Testing the harmonic approximation for a sextic single well

(a) A particle on the line has H = −d²/dx² + V with V = 2x⁶ − x³/2 + x²/2 (ħ²/2m = 1). E₀ is its lowest energy. Let C be the estimate of E₀ from the harmonic approximation at the minimum of V. Prove or refute the claim E₀ ≥ C.
(b) As in (a), with V = 2x⁶ − x³ + x²/2.

Bounds are rounded outwards (lower ones down, upper ones up), and in the proof C is rounded towards E₀. Gaps and percentages come from the rounded numbers as printed.

(a) V has its least value 0 at x = 0, where its second derivative in x is 1. So C = √(1/2) = √2/2 < 0.71.

For real W(x), integrating ‖ψ′ + Wψ‖² by parts gives H = A†A + U, with A = d/dx + W and U = V + W′ − W². As A†A ≥ 0, E₀ ≥ inf U, and a number lies under U if the difference can be written with no negative term. With W = ax, U = 2x⁶ − x³/2 + (1/2 − a²)x² + a, and inf U is largest near a = 1.11. For W = 13x/12,
  W′ = 13/12 and W² = 169x²/144
  U = 2x⁶ − x³/2 − 97x²/144 + 13/12
  U − 787/972 = 2x⁶ − x³/2 − 97x²/144 + 133/486 = (x − 2/3)²[2x²(x + 2/3)² + (16/9)(x + 101/192)² + 749/6912] + (5/144)(x − 4/9)² ≥ 0
so E₀ ≥ 787/972 > 0.80. That exceeds C, so the claim is true here.

Upper bound. The mean energy of any trial state is at least E₀. Take ψ = φ = e^(−x²), so that ψ′/φ = −2x. Averaging over the normalized φ², x is Gaussian with mean 0 and variance 1/4, so ⟨x²⟩ = 1/4, ⟨x³⟩ = 0 and ⟨x⁶⟩ = 15/64. Then
  kinetic = ⟨4x²⟩ = 1
  potential = ⟨2x⁶ − x³/2 + x²/2⟩ = 15/32 + 1/8 = 19/32
and E₀ ≤ 1 + 19/32 = 51/32 < 1.60.

So 0.80 ≤ E₀ ≤ 1.60, a gap of 54% of the zero-point energy. Numerically (uncertified) E₀ ≈ 1.481. On the same scale the lower bound misses it by 46%, and the upper by 8.0%. C ≈ 0.707 lies below the numerical E₀ by 52% of that scale.

(b) V has its least value 0 at x = 0, where its second derivative in x is 1. So C = √(1/2) = √2/2 < 0.71.

With W = bx³ + ax, U = (2 − b²)x⁶ − 2abx⁴ − x³ + (−a² + 3b + 1/2)x² + a, and inf U is largest near a = 1.17 and b = 0.766. For W = 4x³/5 + 6x/5,
  W′ = 12x²/5 + 6/5 and W² = 16x⁶/25 + 48x⁴/25 + 36x²/25
  U = 34x⁶/25 − 48x⁴/25 − x³ + 73x²/50 + 6/5
  U − 1 = 34x⁶/25 − 48x⁴/25 − x³ + 73x²/50 + 1/5 = (x − 1)²[(x + 1/4)²[(34/25)(x + 3/4)² + 839/3060] + (121/7650)(x − 131/88)²] + (2/5)(x − 1/2)² ≥ 0
so E₀ ≥ 1. That exceeds C, so the claim is true here.

Upper bound. Take ψ = φ = e^(−7x²/6), so that ψ′/φ = −7x/3. Averaging over the normalized φ², x is Gaussian with mean 0 and variance 3/14, so ⟨x²⟩ = 3/14, ⟨x³⟩ = 0 and ⟨x⁶⟩ = 405/2744. Then
  kinetic = ⟨49x²/9⟩ = 7/6
  potential = ⟨2x⁶ − x³ + x²/2⟩ = 405/1372 + 3/28 = 138/343
and E₀ ≤ 7/6 + 138/343 = 3229/2058 < 1.57.

So 1.00 ≤ E₀ ≤ 1.57, a gap of 39% of the zero-point energy. Numerically (uncertified) E₀ ≈ 1.461. On the same scale the lower bound misses it by 32%, and the upper by 7.5%. C ≈ 0.707 lies below the numerical E₀ by 52% of that scale.